Quantum Max Cut on a graph with 10 vertices and 17 edges

On 10 qubits, hᵢⱼ = (1 − SWAPᵢⱼ)/2 projects on a singlet. Bound the top eigenvalue λ of Σ hᵢⱼ over the 17 edges 1–2, 1–5, 2–3, 2–8, 2–9, 3–4, 3–7, 3–8, 4–5, 5–6, 5–8, 5–10, 6–7, 7–8, 7–9, 8–9, 9–10.

Bounds are rounded outwards (lower ones down, upper ones up). Percentages come from the printed bounds, and the share of λ that the matching achieves is rounded down.

Any state's score bounds λ from below. A maximum cut, {1,3,4,6,8,9,10} | {2,5,7}, misses 3–4, 3–8, 8–9, 9–10, and scores 13/2 as a product state. Singlets on the matching 1–2, 3–4, 5–10, 6–7, 8–9 leave 1/4 on the other edges, and score 5 + 12/4 = 8.

From above, a star of d edges has Σh ≤ (d+1)/2, so the positive parts of 2⟨h⟩ − 1 form a fractional matching. Its dual, yᵢ + yⱼ ≥ 1 with y = 1/2 on every vertex, gives λ ≤ (17 + 5)/2 = 11.

Squares of Hermitian operators are nonnegative, and expand by h² = h and {hᵢⱼ, hᵢₖ} = (hᵢⱼ + hᵢₖ − hⱼₖ)/2. Images are under the 8 symmetries generated by (3 9)(4 10) and (1 4)(2 3)(6 10)(7 9).
  (3 − 2h₁,₂ − (h₂,₃ + h₂,₈ + h₂,₉))² = 9 − 5h₁,₂ − 3(h₂,₃ + h₂,₈ + h₂,₉) − (h₁,₃ + h₁,₈ + h₁,₉) − 0.5(h₃,₈ + h₃,₉ + h₈,₉), weight 6, 4 images
  (8 − 5h₁,₂ − 2(h₂,₃ + h₂,₉) − 4h₂,₈)² = 64 − 35h₁,₂ − 17(h₂,₃ + h₂,₉) − 30h₂,₈ − 5(h₁,₃ + h₁,₉) − 10h₁,₈ − 4(h₃,₈ + h₈,₉) − 2h₃,₉, weight 3, 4 images
  (3 − (h₁,₅ + h₄,₅ + h₅,₆ + h₅,₈ + h₅,₁₀))² = 9 − 3(h₁,₅ + h₄,₅ + h₅,₆ + h₅,₈ + h₅,₁₀) − 0.5(h₁,₄ + h₁,₆ + h₁,₈ + h₁,₁₀ + h₄,₆ + h₄,₈ + h₄,₁₀ + h₆,₈ + h₆,₁₀ + h₈,₁₀), weight 46
The weighted sum is ≥ 0, with constant 4×6×9 + 4×3×64 + 46×9 = 1398. Dropping non-edges, each coefficient of −h should reach 138:
  1–2, 3–4, 6–7, 9–10: 6×5 + 3×35 = 135, short by 3 each
  1–5, 4–5, 5–6, 5–10: 46×3 = 138
  2–3, 2–9, 3–7, 7–9: 2×6×3 + 2×3×17 = 138
  2–8, 3–8, 7–8, 8–9: 6×3 + 2×6×0.5 + 3×30 + 2×3×4 = 138
  5–8: 46×3 = 138
Since h ≤ 1, λ ≤ (1398 + 12)/138 < 10.2174.

Diagonalization certifies 9.28789 ≤ λ ≤ 9.28790. Measured from the lower end, the stars are 18% off and these squares 10%. At level k of a hierarchy, a semidefinite program finds the best sum of squares of degree-k polynomials in Paulis or swaps:
  Pauli level 1 (12 moments): λ ≤ 13.2600, 43% off
  swap level 1 (119 moments): λ ≤ 9.4792, 2.1% off
  Pauli level 2 (119 moments, 0.1 s): λ ≤ 9.3561, 0.73% off
  swap level 1 plus products of two edges (394 moments, 0.4 s): λ ≤ 9.28790, <0.001% off

Uncertified ⟨h⟩ at swap level 1 (in brackets, the top eigenstate), for one edge of each symmetry class: 0.80 (0.89) on 1–2, 0.53 (0.47) on 1–5, 0.43 (0.32) on 2–3, 0.45 (0.47) on 2–8, 0.63 (0.71) on 5–8.

Total spin 5 scores 0. For each lower total spin S, the top eigenvalue, and its bound from swap level 1 with ⟨hS²⟩ = S(S+1)⟨h⟩ imposed:
  S = 4, irrep [9,1], dimension 10 − 1 = 9: 3.5; bound 3.501
  S = 3, irrep [8,2], dimension 45 − 10 = 35: 6.242; bound 6.327
  S = 2, irrep [7,3], dimension 120 − 45 = 75: 8.203; bound 8.305
  S = 1, irrep [6,4], dimension 210 − 120 = 90: 9.012; bound 9.280
  S = 0, irrep [5,5], dimension 252 − 210 = 42: 9.288; bound 9.386
Only S = 0 has a bound reaching λ.

By the printed squares alone, the matching achieves 8/10.2174 ≥ 78.2% of λ.